Is there a complete gap above band 1 of a rhombohedral lattice with space group R3?

An atom in the infinite continuum has H = −∇² + V with

V = −0.8 [cos(x + z) + cos(y − z) + cos(x − y − z)] − 0.6 [sin(x − 2z) − sin(y + 2z) − sin(x − y + 2z)] − 0.8 [sin(2x − y) − sin(x − 2y) − sin(x + y)].

The coordinates are the phases bᵢ·r of the conventional cell's reciprocal basis, so ∇² = ∂x² + ∂x∂y + ∂y² + 0.25∂z², with energies in units of ħ²b₁²/2m. Reciprocal vectors G = (h, j, l) have integer entries with j + l − h divisible by 3, and |G|² = h² + hj + j² + 0.25l². Bound Δ = min E₂(k) − max E₁(k), over the whole Brillouin zone of the primitive cell. Γ is the point k = 0.

Bounds are rounded outwards (lower ones down, upper ones up), and squared distances are rounded up. Percentages and bounds on Δ come from the printed numbers, unless marked “before rounding” or “by slope”.

Term by term V ≥ −(0.8×3 + 0.6×3 + 0.8×3) = −6.6, and subdividing the cell proves V ≥ v = −3.66. Treated as separate oscillators (uncertified), the wells give Δ ≈ 1.7.

well at (in units of π) | per primitive cell | V | curvatures κ | quanta √(2κ) | lowest level
(0, 0, 1.81) | 1 | −3.66 | 1.83, 1.83, 2.17 | 1.91, 1.91, 2.08 | −0.71
(0, 0, 0.65) | 1 | −0.37 | 0.183, 0.183, 1.18 | 0.605, 0.605, 1.54 | 1.01

Symmetry and time reversal leave 1/6 of the zone, a polyhedron with corners (5/6, −5/12, 0), (5/12, 5/12, 0), (0, 0, 3/2), (0, 0, −3/2), (5/6, −1/6, −1/2), (2/3, 1/6, −1/2), (1/3, −1/6, 3/2), (1/3, −1/6, −3/2), (1/6, 1/6, 3/2) and (1/6, 1/6, −3/2), where |k|² ≤ 31/48. Plane waves up to a cutoff give upper bounds. On the rest H(k) ≥ d(G) = (|G| − |k|max)² − 3.66. If every d exceeds 0.1, subtracting Σ V|G⟩⟨G|V/(d − 0.1) over them (Schur) gives a lower matrix, whose levels below 0.1 are lower bounds at every k. Where a coarse search puts the edges, the two matrices give:

G² up to | waves | least d | E₁ at (0, 0, 3/2) | E₂ at (1/2, 0, 1/2)
4.25 | 27 | (√5 − 0.804)² − 3.66 ≈ −1.6 | ≤ −0.871, no lower bound | ≤ −0.159, no lower bound
7.25 | 69 | (√8 − 0.804)² − 3.66 ≈ 0.4 | [−2.188, −1.078] | [−1.589, −0.266]
12 | 143 | (√13.25 − 0.804)² − 3.66 ≈ 4.4 | [−1.1152, −1.1085] | [−0.2965, −0.2887]
19.25 | 281 | (√20 − 0.804)² − 3.66 ≈ 9.8 | [−1.11112, −1.11100] | [−0.29186, −0.29166]

With 281 waves, the symmetry points and corners show that Δ ≤ −0.291 + 1.112 = 0.821:

k | levels for V = 0 | E₁ | E₂
Γ | 0, 5/4 (×6) | [−1.210, −1.209] | [−0.028, −0.027]
(1/2, 0, 1/2) | 5/16 (×2) | [−1.170, −1.169] | [−0.292, −0.291]
(0, 1/2, 1) | 1/2 (×2) | [−1.138, −1.137] | [−0.244, −0.243]
(0, 0, 3/2) | 9/16 (×2) | [−1.112, −1.111] | [−0.180, −0.178]
(5/6, −5/12, 0) | 25/48 (×3) | [−1.142, −1.141] | [−0.249, −0.248]
(5/6, −1/6, −1/2) | 31/48 (×4) | [−1.124, −1.123] | [−0.213, −0.212]

In between, use that H(k) − |k|² is affine in k. Cut the domain into eight cells and freeze the lowest state of each centre. Its energy is at least E₁ and convex in k, so the corners prove E₁ ≤ −0.556:

corners (worst 6 cells) | top Ritz value there
(5/6, −5/12, 0), (5/12, 5/12, 0), (0, 0, 3/2), (0, 0, −3/2) | −0.919, −0.919, −0.576, −0.556
(5/6, −5/12, 0), (0, 0, −3/2), (1/3, −1/6, −3/2), (1/6, 1/6, −3/2) | −0.695, −0.982, −1.076, −1.015
(5/6, −5/12, 0), (0, 0, 3/2), (1/3, −1/6, 3/2), (1/6, 1/6, 3/2) | −0.710, −0.974, −1.074, −1.023
(5/6, −5/12, 0), (5/12, 5/12, 0), (2/3, 1/6, −1/2), (1/6, 1/6, −3/2) | −0.883, −0.997, −1.078, −0.802
(5/6, −5/12, 0), (5/12, 5/12, 0), (0, 0, −3/2), (1/6, 1/6, −3/2) | −0.806, −0.863, −0.854, −0.952
(5/6, −5/12, 0), (5/6, −1/6, −1/2), (2/3, 1/6, −1/2), (1/6, 1/6, −3/2) | −0.948, −1.085, −1.049, −0.807

For E₂, cut the domain afresh, and in each cell add to the lower matrix a large multiple of the projector on the centre's lowest state. That has rank one, so the least eigenvalue μ is still at most E₂. For any point c, μ − |k − c|² is concave in k, so its least value at the corners bounds the whole cell. With rounded entries this gives E₂ ≥ −0.965:

corners (worst 6 cells) | μ there | c | squared distance to c | least difference
(5/6, −5/12, 0), (5/12, 5/12, 0), (0, 0, 3/2), (0, 0, −3/2) | −0.386, −0.390, −0.402, −0.398 | (0, 0, 0) | 0.521, 0.521, 0.563, 0.563 | −0.965
(5/6, −5/12, 0), (5/12, 5/12, 0), (0, 0, 3/2), (1/6, 1/6, 3/2) | −0.357, −0.360, −0.330, −0.269 | (0.36, 0, 0.63) | 0.300, 0.300, 0.319, 0.223 | −0.660
(5/6, −5/12, 0), (5/12, 5/12, 0), (0, 0, −3/2), (1/6, 1/6, −3/2) | −0.370, −0.341, −0.307, −0.228 | (0.38, −0.02, −0.61) | 0.277, 0.302, 0.336, 0.239 | −0.647
(5/6, −5/12, 0), (0, 0, −3/2), (1/3, −1/6, −3/2), (1/6, 1/6, −3/2) | −0.370, −0.257, −0.217, −0.244 | (0.46, −0.23, −0.67) | 0.217, 0.331, 0.185, 0.300 | −0.588
(5/6, −5/12, 0), (0, 0, 3/2), (1/3, −1/6, 3/2), (1/6, 1/6, 3/2) | −0.354, −0.263, −0.225, −0.260 | (0.45, −0.23, 0.69) | 0.230, 0.316, 0.175, 0.290 | −0.584
(5/6, −5/12, 0), (5/12, 5/12, 0), (2/3, 1/6, −1/2), (1/6, 1/6, −3/2) | −0.313, −0.281, −0.231, −0.256 | (0.49, −0.03, −0.6) | 0.225, 0.263, 0.108, 0.283 | −0.544

Conversely, E₁ ≥ −1.11112 at (0, 0, 3/2) and E₂ ≤ −0.29166 at (1/2, 0, 1/2), so Δ ≤ 0.81946. The slack is the distance to that, as a share of its size. Now bisect the worst cell repeatedly, each half keeping its parent's bound if that is better. Here the corner values and distances aren't rounded. For comparison, the last column uses only that √(E + 3.66) has slope at most 1 in k, with at least as many cells.

cells | max E₁ ≤ | min E₂ ≥ | Δ ≥ | slack | time | Δ ≥, by slope
8 + 8 | −0.556 | −0.963 | −0.407 | 150% | 0.9 s | −4.575
40 + 40 | −0.951 | −0.446 | 0.505 | 38% | 7.3 s | −2.147
200 + 200 | −1.079 | −0.312 | 0.767 | 6.4% | 42 s | −0.741
800 + 800 | −1.1100 | −0.2919 | 0.8181 | 0.17% | 180 s | −0.098

So 0.8181 ≤ Δ ≤ 0.81946, and the gap is complete. Before rounding, the cutoff's uncertainty in the two levels behind the upper bound makes up 24% of this interval. The cells that could still hold the edges are too spread out to locate them. The oscillator estimate is about 2.1 times the gap.

The same proof at other depths gives:

V scaled by | max E₁ | min E₂ | Δ
0.25 | [0.366, 0.398] | [0.333, 0.335] | [−0.065, −0.031]
0.5 | [−0.053, −0.032] | [0.224, 0.226] | [0.256, 0.279]
0.75 | [−0.558, −0.532] | [0.003, 0.011] | [0.535, 0.569]
1 | [−1.11112, −1.1100] | [−0.2919, −0.29166] | [0.8181, 0.81946]

The gap opens between 0.25 and 0.5 times this depth.